Quantum Max Cut on a centred wheel with 5 spokes

On 6 qubits, hᵢⱼ = (1 − SWAPᵢⱼ)/2 projects on a singlet. Bound the top eigenvalue λ of Σ hᵢⱼ over the 10 edges 1–2, 1–5, 1–6, 2–3, 2–6, 3–4, 3–6, 4–5, 4–6, 5–6.

Bounds are rounded outwards (lower ones down, upper ones up). Percentages come from the printed bounds, and the share of λ that the matching achieves is rounded down.

Any state's score bounds λ from below. A maximum cut, {1,4,6} | {2,3,5}, misses 1–6, 2–3, 4–6, and scores 7/2 as a product state. Singlets on the matching 1–2, 3–4, 5–6 leave 1/4 on the other edges, and score 3 + 7/4 = 4.75.

From above, a star of d edges has Σh ≤ (d+1)/2, so the positive parts of 2⟨h⟩ − 1 form a fractional matching. Its dual, yᵢ + yⱼ ≥ 1 with y = 1/2 on every vertex, gives λ ≤ (10 + 3)/2 = 6.5.

Squares of Hermitian operators are nonnegative, and expand by h² = h and {hᵢⱼ, hᵢₖ} = (hᵢⱼ + hᵢₖ − hⱼₖ)/2. Images are under the 10 symmetries generated by (2 5)(3 4) and (1 2 3 4 5).
  (7 − 4(h₁₂ + h₁₅ + h₁₆))² = 49 − 24(h₁₂ + h₁₅ + h₁₆) − 8(h₂₅ + h₂₆ + h₅₆), weight 3, 5 images
  (3 − 2(h₁₂ + h₁₆ + h₂₆))² = 9 − 6(h₁₂ + h₁₆ + h₂₆), weight 4, 5 images
The weighted sum is ≥ 0, with constant 5×3×49 + 5×4×9 = 915. Dropping non-edges, each coefficient of −h should reach 168:
  1–2, 1–5, 2–3, 3–4, 4–5: 2×3×24 + 4×6 = 168
  1–6, 2–6, 3–6, 4–6, 5–6: 3×24 + 2×3×8 + 2×4×6 = 168
So λ ≤ 915/168 < 5.4465.

Diagonalization certifies 5.11803 ≤ λ ≤ 5.11804. Measured from the lower end, the stars are 27% off and these squares 6.4%. At level k of a hierarchy, a semidefinite program finds the best sum of squares of degree-k polynomials in Paulis or swaps:
  Pauli level 1 (3 moments): λ ≤ 6.0521, 18% off
  swap level 1 (10 moments): λ ≤ 5.1632, 0.88% off
  Pauli level 2 (10 moments): λ ≤ 5.1305, 0.24% off
  swap level 2 (13 moments): λ ≤ 5.11804, <0.001% off

Uncertified ⟨h⟩ at swap level 1 (in brackets, one of several top eigenstates, symmetrized), for one edge of each symmetry class: 0.63 (0.62) on 1–2, 0.40 (0.40) on 1–6.

Total spin 3 scores 0. For each lower total spin S, the top eigenvalue, and its bound from swap level 1 with ⟨hS²⟩ = S(S+1)⟨h⟩ imposed:
  S = 2, irrep [5,1], dimension 6 − 1 = 5: 3; bound 3.001
  S = 1, irrep [4,2], dimension 15 − 6 = 9: x/2 ≈ 4.309, where x² − 15x + 55 = 0; bound 4.316
  S = 0, irrep [3,3], dimension 20 − 15 = 5: x/2 ≈ 5.118, where x² − 16x + 59 = 0; bound 5.164
Only S = 0 has a bound reaching λ.

By the printed squares alone, the matching achieves 4.75/5.4465 ≥ 87.2% of λ.